The terms of spin 1/2 of h¹⁹ with contact repulsion: a test of Hund's first rule by pair counting

19 spin-½ fermions occupy the 22 states of one l = 5 shell, without spin–orbit coupling. With n_λ the number of pairs of orbital angular momentum λ,
H = 100 n₀ + 26 n₂ + 15 n₄ + 12 n₆ + 12 n₈ + 18 n₁₀,
scaled and rounded from a contact repulsion. Bound E, the lowest of the 30 terms of spin 1/2, and compare it with the term that Hund's rules pick.

Bounds are rounded outwards (lower ones down, upper ones up), and the distance to Hund's term up. The percentage comes from the printed numbers.

Hund's term ⁴Q occurs once and contains the determinant with m = 5, …, −5 up and m = 5, 4, 3, 2, 1, 0, −1, −2 down. That has n₀ = 8/11, n₁ = 72/11, n₂ = 40/11, n₃ = 168/11, n₄ = 72/11, n₅ = 24, n₆ = 104/11, n₇ ≈ 33.43, n₈ = 136/11, n₉ ≈ 43.75 and n₁₀ = 168/11, so, from the unrounded numbers, E(⁴Q) ≈ 802.18. Likewise m = 5, 4, 3, 2, 1, 0, −1, −2, −3, −4 up and m = 5, 4, 3, 2, 1, 0, −1, −2, −3 down is a ²T state with n₀ = 8/11, n₁ = 72/11, n₂ = 40/11, n₃ = 168/11, n₄ = 72/11, n₅ = 24, n₆ = 104/11, n₇ = 360/11, n₈ = 136/11, n₉ = 945/22 and n₁₀ = 369/22, so E ≤ 829.2.

Minimizing ⟨H⟩ over mean n_λ ≥ 0, under conditions that every state obeys, bounds E from below. Of the 171 pairs, spin 1/2 makes Y = n₁ + n₃ + n₅ + n₇ + n₉ = S(S + 1)/2 + 3·19·17/8 = 243/2 triplets. So E ≥ 594.0, at n₁ = 243/2 and n₆ = 99/2. The squares of the charge and spin multipoles of rank k ≤ 10 can't be negative: G_k = 19 + 2 Σ R_k n_λ ≥ 0 and G′_k = 57 + 2 (Σ_(λ odd) − 3 Σ_(λ even)) R_k n_λ ≥ 0, with the 6j symbol R_k = 11(−1)^λ{5 5 λ; 5 5 k}. The three holes form pairs too. In a channel of w = 2λ + 1 (singlet) or 3(2λ + 1) (triplet) states, reordering the operators counts h_λ = n_λ + w(1 − 2·19/22) ≥ 0 of them, so n₀ ≥ 8/11, n₁ ≥ 72/11, n₂ ≥ 40/11, n₃ ≥ 168/11, n₄ ≥ 72/11, n₅ ≥ 24, n₆ ≥ 104/11, n₇ ≥ 360/11, n₈ ≥ 136/11, n₉ ≥ 456/11 and n₁₀ ≥ 168/11. With v particles unpaired (the seniority), the quasi-spin Casimir gives n₀ = (19 − v)(5 − v)/44. The levels divide into 1 with v = 1 and 29 with v = 3, so n₀ ≤ 18/11.

Each step imposes the violated condition that raises the bound most. Only the closest runners-up are named, and bounds come from the unrounded minima.
1. Imposing n₁₀ ≥ 168/11 gives E ≥ 685.6, at n₁ = 243/2, n₆ = 753/22 and n₁₀ = 168/11. In its place, n₀ ≥ 8/11 would give 658.0, n₂ ≥ 40/11 would give 644.9 and n₄ ≥ 72/11 would give 613.6.
2. Imposing n₀ ≥ 8/11 gives E ≥ 749.6, at n₀ = 8/11, n₁ = 243/2, n₆ = 67/2 and n₁₀ = 168/11. In its place, n₂ ≥ 40/11 would give 736.5, n₄ ≥ 72/11 would give 705.2 and n₃ ≥ 168/11 would give no gain.
3. Imposing n₂ ≥ 40/11 gives E ≥ 800.5, at n₀ = 8/11, n₁ = 243/2, n₂ = 40/11, n₆ = 657/22 and n₁₀ = 168/11. In its place, n₄ ≥ 72/11 would give 769.2.
4. Imposing n₄ ≥ 72/11 gives E ≥ 820.1, at n₀ = 8/11, n₁ = 243/2, n₂ = 40/11, n₄ = 72/11, n₆ = 513/22 and n₁₀ = 168/11. In its place, n₃ ≥ 168/11 would give no gain.
5. Imposing n₃ ≥ 168/11 gains nothing, but moves the minimum to n₀ = 8/11, n₁ ≈ 106.23, n₂ = 40/11, n₃ = 168/11, n₄ = 72/11, n₆ = 513/22 and n₁₀ = 168/11.
6. Imposing n₅ ≥ 24 gains nothing, but moves the minimum to n₀ = 8/11, n₁ ≈ 82.23, n₂ = 40/11, n₃ = 168/11, n₄ = 72/11, n₅ = 24, n₆ = 513/22 and n₁₀ = 168/11.
7. Imposing n₇ ≥ 360/11 gains nothing, but moves the minimum to n₀ = 8/11, n₁ = 99/2, n₂ = 40/11, n₃ = 168/11, n₄ = 72/11, n₅ = 24, n₆ = 513/22, n₇ = 360/11 and n₁₀ = 168/11.
8. Imposing n₈ ≥ 136/11 gains nothing, but moves the minimum to n₀ = 8/11, n₁ = 99/2, n₂ = 40/11, n₃ = 168/11, n₄ = 72/11, n₅ = 24, n₆ = 241/22, n₇ = 360/11, n₈ = 136/11 and n₁₀ = 168/11.
9. Imposing n₉ ≥ 456/11 gains nothing, but moves the minimum to n₀ = 8/11, n₁ = 177/22, n₂ = 40/11, n₃ = 168/11, n₄ = 72/11, n₅ = 24, n₆ = 241/22, n₇ = 360/11, n₈ = 136/11, n₉ = 456/11 and n₁₀ = 168/11.
10. G₁ = 19 − (30 n₀ + 29 n₁ + 27 n₂ + 24 n₃ + 20 n₄ + 15 n₅ + 9 n₆ + 2 n₇ − 6 n₈ − 15 n₉ − 25 n₁₀)/15 is −0.8 there. Imposing G₁ ≥ 0 gains nothing, but moves the minimum to n₀ = 8/11, n₁ ≈ 7.60, n₂ = 40/11, n₃ = 168/11, n₄ = 72/11, n₅ = 24, n₆ = 241/22, n₇ ≈ 33.17, n₈ = 136/11, n₉ = 456/11 and n₁₀ = 168/11.
Now all 32 hold. The linear program's multipliers give a certificate, in which no term after the first is negative in this sector. Using Σ n_λ = 171,
H = 9022/11 + 6 h₁₀ + 88 h₀ + 14 h₂ + 3 h₄ − 12 (Y − 243/2) ≥ 9022/11.

The best S = 1/2 vector in 43 determinants, with n_λ ≈ 0.73, 6.55, 3.64, 15.35, 6.55, 24.36, 9.66, 33.22, 13.66, 42.03, 15.27, gives E ≤ 820.2, so the linear program (10 ms) is sharp up to rounding. The sum rules alone missed by 1250% of 18.1, that vector's distance to ⁴Q.
So 17.9 ≤ E − E(⁴Q) ≤ 18.1. The terms of spin 1/2 obey Hund's first rule, as is proved from step 4 on.

Lower and upper bounds on the lowest term of each spin, measured from ⁴Q:
S | how many | linear program | at most
3/2 | 13 | 0.0 | 0.0
1/2 | 30 | 17.9 | 18.1
The ground state has S = 3/2, and a change of spin costs at least 17.9.